Counting the levels of NeF¹⁸⁺ under −8 at R = 2.5

An electron in ℝ³ has H = −½Δ − 10/r_A − 9/r_B in atomic units, with A and B fixed 2.5 apart. How many states, not counting spin, lie below E = −8?

Intervals for energies are rounded outwards (lower ends down, upper ends up). The percentage comes from the printed numbers.

The united atom, of charge 19, has n < 19/4 there, or 1 + 4 + 9 + 16 = 30 states. The classical phase space holds 22.2. None of this is a proof.

With ξ = (r_A+r_B)/2.5, η = (r_B−r_A)/2.5 and axial angular momentum ±m, 2r_Ar_B(H + 8) splits into
X = −∂(ξ²−1)∂ + m²/(ξ²−1) + 25(ξ²−1) − 47.5ξ and Y = −∂(1−η²)∂ + m²/(1−η²) + 25(1−η²) − 2.5η.
Its positive prefactor keeps the number of negative directions, so each pair of eigenvalues with αᵢ + βⱼ < 0 is one level under −8, whose united-atom name has l = j+m and n = i+l+1. On Laguerre and Legendre series X and Y are diagonal plus squares. Dropping all squares gives αᵢ ≥ 10(2i+m+1) − m²/4 − 65.3125 and βⱼ ≥ l(l+1) − 2.5. Keeping the squares among the first N and L coefficients raises these floors, and setting the other coefficients to zero gives ceilings. That brackets the number of levels at each m:
N | L | m=0 | m=1 | m=2 | m≥3 | states | time
0 | 0 | 0–18 | 0–12 | 0–6 | 0–4 | 0–62 | 1 ms
2 | 3 | 6–16 | 4–9 | 2–5 | 0–1 | 18–46 | 8 ms
3 | 5 | 8–13 | 5–7 | 2 | 0 | 22–31 | 10 ms
4 | 7 | 10–11 | 5 | 2 | 0 | 24–25 | 10 ms
5 | 9 | 10 | 5 | 2 | 0 | 24 | 10 ms

Here are the eigenvalues, each certified to a unit in its last place, and the last β with which each α has a negative sum. All of them grow with m, so the first empty m ends the list.
m = 0: α = −42.2, −27.4, −7.9, 15.1, …; β = 6.7, 11.1, 21.9, 25.6, 33.6, 43.1, …. −42.2 pairs up to 33.6 (1sσ to 5gσ); −27.4 pairs up to 25.6 (2sσ to 5fσ); −7.9 pairs up to 6.7 (3sσ).
m = 1: α = −36.2, −18.7, 2.7, …; β = 15.8, 19.5, 27.6, 33.8, 43.5, …. −36.2 pairs up to 33.8 (2pπ to 5gπ); −18.7 pairs up to 15.8 (3pπ).
m = 2: α = −29.8, −9.9, …; β = 24.6, 27.9, 35.5, …. −29.8 pairs up to 27.9 (3dδ, 4fδ).
m = 3: α = −23.0, …; β = 33.0, …. No sum is negative.
That makes exactly 10 + 2×(5 + 2) = 24 states.

Compared with the united atom, 5gπ, 5gσ and 5fσ have sunk below −8 while 4sσ, 4pσ, 4pπ, 4dπ, 4dδ and 4fφ have risen above −8. The last level in is 3sσ, in [−8.23, −8.22], and the first out is 4dπ, in [−7.84, −7.83]. Phase space was 7.5% too low.

At R = 1.25, X's last terms become 6.25(ξ²−1) − 23.75ξ, and Y's 6.25(1−η²) − 1.25η.
m = 0: α = −25.2, −18.5, −8.4, 4.6, …; β = 2.9, 4.8, 9.4, 15.2, 23.2, 33.1, …. −25.2 pairs up to 23.2 (1sσ to 5gσ); −18.5 pairs up to 15.2 (2sσ to 5fσ); −8.4 pairs up to 4.8 (3sσ, 4pσ).
m = 1: α = −23.9, −14.6, −2.8, …; β = 6.6, 9.5, 15.4, 23.3, 33.2, …. −23.9 pairs up to 23.3 (2pπ to 5gπ); −14.6 pairs up to 9.5 (3pπ, 4dπ).
m = 2: α = −22.0, −10.7, …; β = 11.2, 16.1, 23.7, …. −22.0 pairs up to 16.1 (3dδ, 4fδ).
m = 3: α = −19.7, −6.8, …; β = 17.5, 24.5, …. −19.7 pairs up to 17.5 (4fφ).
m = 4: α = −17.2, …; β = 25.6, …. No sum is negative.
That makes exactly 11 + 2×(6 + 2 + 1) = 29 states. From R = 2.5, the list gains 4fφ, 4dπ and 4pσ.

At R = 5, X's last terms become 100(ξ²−1) − 95ξ, and Y's 100(1−η²) − 5η.
m = 0: α = −79.2, −44.6, −5.6, …; β = 14.2, 23.7, 50.4, 58.6, 81.0, …. −79.2 pairs up to 58.6 (1sσ to 4fσ); −44.6 pairs up to 23.7 (2sσ, 3pσ).
m = 1: α = −63.1, −26.1, …; β = 33.4, 42.3, 67.1, …. −63.1 pairs up to 42.3 (2pπ, 3dπ).
m = 2: α = −46.8, …; β = 52.6, …. No sum is negative.
That makes exactly 6 + 2×(2) = 10 states. From R = 2.5, the list loses 3dδ, 3pπ, 3sσ, 4fδ, 4fπ, 4dσ, 5gπ, 5gσ and 5fσ.